A correlation in the hard-core lattice gas on the stacked Lieb lattice with two types of bond

The infinite stacked Lieb lattice has sites A, B and C in each cell (x,y,z). With a bare letter meaning cell 0, the bonds of type 1 are the translates of A–B, A–B(−1,0,0), A–C and A–C(0,−1,0); those of type 2 are the translates of A–A(0,0,1), B–B(0,0,1) and C–C(0,0,1). Each site holds n = 0 or 1 particles. The Boltzmann weight has a factor (1 − nᵢnⱼ) for each bond of type 1 and (1/2)^(nᵢnⱼ) for each bond of type 2. Bound ⟨nᵢnⱼ⟩ on sites B and C, averaged over the lattice's symmetries, in any periodic Gibbs state.

Bounds are rounded outwards (lower ones down, upper ones up), and the gaps between them come from the printed numbers.

Averaging over lattice symmetries keeps a state Gibbs. In a Gibbs state any finite set of free sites has Boltzmann probabilities given its boundary (the Dobrushin–Lanford–Ruelle equations), but the boundary's distribution is unknown. So any quantity's average lies between its least and greatest conditional mean, and terms that average to zero by symmetry may be added to it first. The tables give these conditional means, with one boundary state for each distinct row of means, and in each ⟨X⟩ is the wanted average. Boundary states that break an exclusion, or leave the free sites no allowed state, cannot occur and are left out.

Let site 0 = A be free, with the boundary 1 = B, 2 = B(−1,0,0), 3 = C, 4 = C(0,−1,0), 5 = A(0,0,1), 6 = A(0,0,−1). Take X = (n₁n₃ + n₁n₄ + n₂n₃ + n₂n₄)/4.
boundary | odds 0:1 | X
000000 | 1:1 | 0
010100 | 1:0 | 1/4
011100 | 1:0 | 1/2
111100 | 1:0 | 1
X is least at 000000, so ⟨X⟩ ≥ 0. X is greatest at 111100, so ⟨X⟩ ≤ 1.

Let sites 0 = B(−1,0,0) and 1 = A be free, with the boundary 2 = A(−1,0,0), 3 = B(−1,0,1), 4 = B(−1,0,−1), 5 = B, 6 = C, 7 = C(0,−1,0), 8 = A(0,0,1), 9 = A(0,0,−1). Take X = (n₀n₆ + n₀n₇)/2, Y = n₀, V = (n₆ + n₇)/2 and W = (n₃ + n₄)/2. By symmetry ⟨Y⟩ = ⟨V⟩ and ⟨Y⟩ = ⟨W⟩.
boundary | odds 00:01:10 | X | Y | V | W | X + (1/2)(Y − V) − (2/17)(Y − W)
00000000 | 1:1:1 | 0 | 1/3 | 0 | 0 | 0.127
00000001 | 2:1:2 | 0 | 2/5 | 0 | 0 | 0.153
00000011 | 4:1:4 | 0 | 4/9 | 0 | 0 | 0.170
00000100 | 1:0:1 | 1/4 | 1/2 | 1/2 | 0 | 0.191
00001100 | 1:0:1 | 1/2 | 1/2 | 1 | 0 | 0.191
00010000 | 1:0:1 | 0 | 1/2 | 0 | 0 | 0.191
00100000 | 2:2:1 | 0 | 1/5 | 0 | 1/2 | 0.135
00100010 | 2:1:1 | 0 | 1/4 | 0 | 1/2 | 0.154
00100100 | 2:0:1 | 1/6 | 1/3 | 1/2 | 1/2 | 0.103
00101100 | 2:0:1 | 1/3 | 1/3 | 1 | 1/2 | 0.020
00110000 | 2:0:1 | 0 | 1/3 | 0 | 1/2 | 0.186
01100000 | 4:4:1 | 0 | 1/9 | 0 | 1 | 0.160
01100100 | 4:0:1 | 1/10 | 1/5 | 1/2 | 1 | 0.044
01101100 | 4:0:1 | 1/5 | 1/5 | 1 | 1 | −0.106
01110000 | 4:0:1 | 0 | 1/5 | 0 | 1 | 33/170
10000000 | 1:1:0 | 0 | 0 | 0 | 0 | 0
10000100 | 1:0:0 | 0 | 0 | 1/2 | 0 | −0.250
10001100 | 1:0:0 | 0 | 0 | 1 | 0 | −0.500
10100000 | 1:1:0 | 0 | 0 | 0 | 1/2 | 0.059
10100100 | 1:0:0 | 0 | 0 | 1/2 | 1/2 | −0.191
10101100 | 1:0:0 | 0 | 0 | 1 | 1/2 | −0.441
11100000 | 1:1:0 | 0 | 0 | 0 | 1 | 0.118
11100100 | 1:0:0 | 0 | 0 | 1/2 | 1 | −0.132
11101100 | 1:0:0 | 0 | 0 | 1 | 1 | −0.382
X is least at 00000000, 00000001 and 16 other rows, so ⟨X⟩ ≥ 0. X + (1/2)(Y − V) − (2/17)(Y − W) is greatest at 01110000, so ⟨X⟩ ≤ 33/170.

Using every such identity gives a linear program for the boundary states' probabilities. Each row below adds one set of free sites, which replaces any that it contains. Gaps are relative to |⟨nᵢnⱼ⟩|, which is 0.117 at the last row's midpoint.
region added | unknowns | ⟨nᵢnⱼ⟩ ≥ | ⟨nᵢnⱼ⟩ ≤ | gap | time
each single site | 27 | 0.000 | 0.334 | 285% | 0.02 s
B, B(0,0,1) | 42 | 0.000 | 0.298 | 255% | 0.02 s
B(−1,0,0), A | 96 | 0.070 | 0.143 | 62% | 0.03 s
A, A(0,0,1) | 219 | 0.070 | 0.141 | 61% | 0.07 s
B, B(0,0,1), B(0,0,2) | 279 | 0.071 | 0.141 | 60% | 0.1 s
B(−1,0,−1), B(−1,0,0), A | 495 | 0.083 | 0.138 | 47% | 0.2 s
B(−1,0,−1), B(−1,0,0), A, B(−1,0,1) | 555 | 0.083 | 0.137 | 46% | 0.2 s
C(0,−1,−1), B(−1,0,−1), C(0,−1,0), B(−1,0,0), A | 1,883 | 0.101 | 0.133 | 27% | 9 s

In row 3, the range is [0.000, 0.501] from one region and its own symmetries alone, [0.000, 0.189] with identities between single sites and [0.057, 0.154] with those between pairs. The largest shifts, in total variation, that each neighbour alone can cause in a site's distribution sum to as much as 4×1/2 + 2×1/6 ≈ 2.33, so Dobrushin's criterion does not apply. With the weight (1/2)^(nᵢnⱼ) changed to w^(nᵢnⱼ), row 3 gives [0.022, 0.127] at w = 1/5, [0.042, 0.132] at w = 1/3, [0.102, 0.159] at w = 2/3 and [0.133, 0.177] at w = 4/5.